Weighted Anderson clusters for the spin-3/2 Heisenberg sawtooth chain

Each cell n ∈ ℤ has spins aₙ and bₙ of length 3/2 (ħ = 1), and

H = Σₙ [−aₙ·bₙ − bₙ·aₙ₊₁ + aₙ·aₙ₊₁].

Bound the ground-state energy per cell, e, by sharing each coupling among its copies in a finite cluster, equally and then optimally.

Gaps come from the printed, rounded bounds.

If the translates of K add up to H, then e is at least K's lowest level. All bounds are verified and rounded outwards. On the consecutive sites a₁, b₁, a₂, b₂ (written a₁…b₂), equal shares give

K = −(1/2) (a₁·b₁ + a₂·b₂) − b₁·a₂ + a₁·a₂.

The lowest sectors of K begin at −4.202 for total spin 1 (9 multiplets), −4.747 for 2 (11), −5.303 for 3 (10) and −4.950 for 4 (6). So e ≥ −5.303.

The lowest multiplet has ⟨a₁·b₁⟩ = −1.52 and ⟨a₂·b₂⟩ = 2.19. To first order, moving part of a negative coupling to a copy with a lower mean raises the level. Optimizing and rounding gives

K = −a₁·b₁ − b₁·a₂ + a₁·a₂.

The lowest sectors of K begin at −4.25 for total spin 1, −4.25 for 2, −4.25 for 3 and −4.25 for 4. So e ≥ −4.25. These shares leave b₂ out altogether.

Matrix-product states of bond dimension χ give e ≤ −3.699 (χ = 2), −3.768 (χ = 4), −3.783 (χ = 8), −3.787 (χ = 16) and −3.788 (χ = 48). For 6 of the 9 clusters tried, picked by their results, the table has the lower bound with equal shares, that level's total spin, and the bound with optimized shares. A gap is the distance to −3.788 as a fraction of |e| ≈ 3.788.

cluster | spins | states | equal shares | total spin | gap | optimized | gap | time
a₁b₁a₂ | 3 | 64 | −4.25 | 5/2 | 12% | −4.25 | 12% | 0.01 s
a₁…b₂ | 4 | 256 | −5.303 | 3 | 40% | −4.25 | 12% | 0.06 s
a₁…a₃ | 5 | 1024 | −3.961 | ½ | 4.6% | −3.954 | 4.4% | 0.05 s
a₁…b₃ | 6 | 4096 | −4.558 | 2 | 20% | −3.954 | 4.4% | 0.6 s
a₁…a₄ | 7 | 16384 | −3.905 | 13/2 | 3.1% | −3.882 | 2.5% | 2 s
b₁…b₄ | 7 | 16384 | −4.842 | 15/2 | 28% | −3.954 | 4.4% | 4 s

So −3.882 ≤ e ≤ −3.788. The lower bound comes from the row a₁…a₄, by a separate certificate that is not printed. The cluster b₁…b₄, which cuts a₁·b₁, a₁·a₂ on the left and b₄·a₅, a₄·a₅ on the right, leaves an optimized gap of 0.166, which is 1.8 times the 0.094 of a₁…a₄, which cuts b₀·a₁, a₀·a₁ on the left and a₄·b₄, a₄·a₅ on the right. On a₁…b₃ optimizing gains 0.604. With the rest kept equal, reweighting aₙ·bₙ and bₙ·aₙ₊₁ alone recovers over 99.9% of the unrounded gain; aₙ·aₙ₊₁ alone, 3% (separate gains need not add up).

On a₁…a₄, the rounded shares below, listed from left to right, prove e ≥ −3.883. This cluster's −3.882 in the table above uses the shares before rounding. At the optimum, some state of the lowest level gives all copies of a term one mean. The means are uncertified.

term | copies' means at equal shares | new shares | common mean at the optimum | trial state
aₙ·bₙ | 0.90, 1.04, 0.79 | −0.26, −0.47, −0.27 | 0.935 | 0.971
bₙ·aₙ₊₁ | 0.79, 1.04, 0.90 | −0.27, −0.47, −0.26 | 0.935 | 0.971
aₙ·aₙ₊₁ | −2.32, −1.61, −2.32 | 0.26, 0.48, 0.26 | −2.011 | −1.846

Periodic rings have the uncertified energies per cell −3.8027 for 3 cells (inside [−3.882, −3.788]) and −3.8331 for 4 (inside).

With coupling J on aₙ·aₙ₊₁, the cluster a₁…b₂ has these rounded best shares. The upper bounds use χ ≤ 16.

J | equal-share bound | shares of aₙ·bₙ | e ≥ | e ≤
0.25 | −3.9375 | −0.5, −0.5 | −3.9375 | −3.937499
0.5 | −3.882 | −1, 0 | −3.375 | −3.374999
1.5 | −6.950 | −1, 0 | −5.625 | −4.874
2 | −8.654 | −1, 0 | −7.5 | −6.121